Diamagnetism and the Landau bound combined

(a) A particle in the plane has H = Π² + V, where Π = p − A and ħ = 2m = 1. The field curl A is B = 3r/4 + 6, and V = r⁴. Enclose its lowest energy E₀ over all angular momenta.
(b) As in (a), with B = 3r + 6.

Bounds are rounded outwards (lower ones down, upper ones up). Gaps and percentages come from the rounded numbers as printed.

(a) As [Π₁, Π₂] = iB, Π² − B is a square. By the diamagnetic inequality also Π² ≥ div W − W² for any radial field W, with div W = W′ + W/r. Mixing them in shares θ and 1 − θ gives H ≥ U = V + θB + (1 − θ)(div W − W²).

θ = 1 has U = r⁴ + 3r/4 + 6, and so E₀ ≥ 6.

θ = 0 with W = r has
  U = r⁴ + (2 − r²) = r⁴ − r² + 2
  U − 7/4 = r⁴ − r² + 1/4 = (r² − 1/2)² ≥ 0
so E₀ ≥ 7/4 = 1.75.

θ = 9/10 with W = 15r/4 has
  U = r⁴ + (9/10)(3r/4 + 6) + (1/10)(15/2 − 225r²/16) = r⁴ − 45r²/32 + 27r/40 + 123/20
  U − 153/25 = r⁴ − 45r²/32 + 27r/40 + 3/100 = r(r − 3/4)²(r + 3/2) + (9/32)(r − 3/10)² + 3/640 ≥ 0
so E₀ ≥ 153/25 = 6.12.

Upper bound. Take A azimuthal, of size r²/4 + 3r. Radial states see the potential 17r⁴/16 + 3r³/2 + 9r². The state ψ = e^(−a²r²/2) has ⟨rⁿ⁺²⟩/⟨rⁿ⟩ = (n + 2)/(2a²) and ⟨r⟩ = √π/(2a), and kinetic energy a². So ⟨H⟩ = a² + 17/(8a⁴) + 9√π/(8a³) + 9/a², which has a minimum near a = 1.86, and a = 11/6 gives E₀ ≤ 121/36 + 2754/14641 + 243√π/1331 + 324/121 < 6.5505.

So 6.1200 ≤ E₀ ≤ 6.5505, a gap of 6.7% of ⟨Π²⟩ (6.38). Numerically (uncertified) E₀ ≈ 6.54542. On the same scale the lower bounds 6.0000, 1.7500 and 6.1200 miss it by 8.5%, 75% and 6.7%, and the upper by 0.080%.

(b) θ = 1 has U = r⁴ + 3r + 6, and so E₀ ≥ 6.

θ = 0 with W = r has
  U = r⁴ + (2 − r²) = r⁴ − r² + 2
  U − 7/4 = r⁴ − r² + 1/4 = (r² − 1/2)² ≥ 0
so E₀ ≥ 7/4 = 1.75.

θ = 9/10 with W = 5r + 1/2 has
  U = r⁴ + (9/10)(3r + 6) + (1/10)(−25r² − 5r + 39/4 + 1/(2r)) = r⁴ − 5r²/2 + 11r/5 + 51/8 + 1/(20r)
  r(U − 174/25) = r⁵ − 5r³/2 + 11r²/5 − 117r/200 + 1/20 = (r − 4/5)²[r(r − 1/4)² + (125/64)(r − 1/5)² + 67r²/1024] + 417r⁴/5120 + 27r³/3200 ≥ 0
so E₀ ≥ 174/25 = 6.96.

Upper bound. Take A azimuthal, of size r² + 3r. Radial states see the potential 2r⁴ + 6r³ + 9r². The state ψ = e^(−a²r²/2) has ⟨rⁿ⁺²⟩/⟨rⁿ⟩ = (n + 2)/(2a²) and ⟨r⟩ = √π/(2a), and kinetic energy a². So ⟨H⟩ = a² + 4/a⁴ + 9√π/(2a³) + 9/a², which has a minimum near a = 2.03, and a = 2 gives E₀ ≤ 4 + 1/4 + 9√π/16 + 9/4 = 13/2 + 9√π/16 < 7.498.

So 6.960 ≤ E₀ ≤ 7.498, a gap of 7.3% of ⟨Π²⟩ (7.37). Numerically (uncertified) E₀ ≈ 7.4840. On the same scale the lower bounds 6.000, 1.750 and 6.960 miss it by 20%, 78% and 7.1%, and the upper by 0.19%.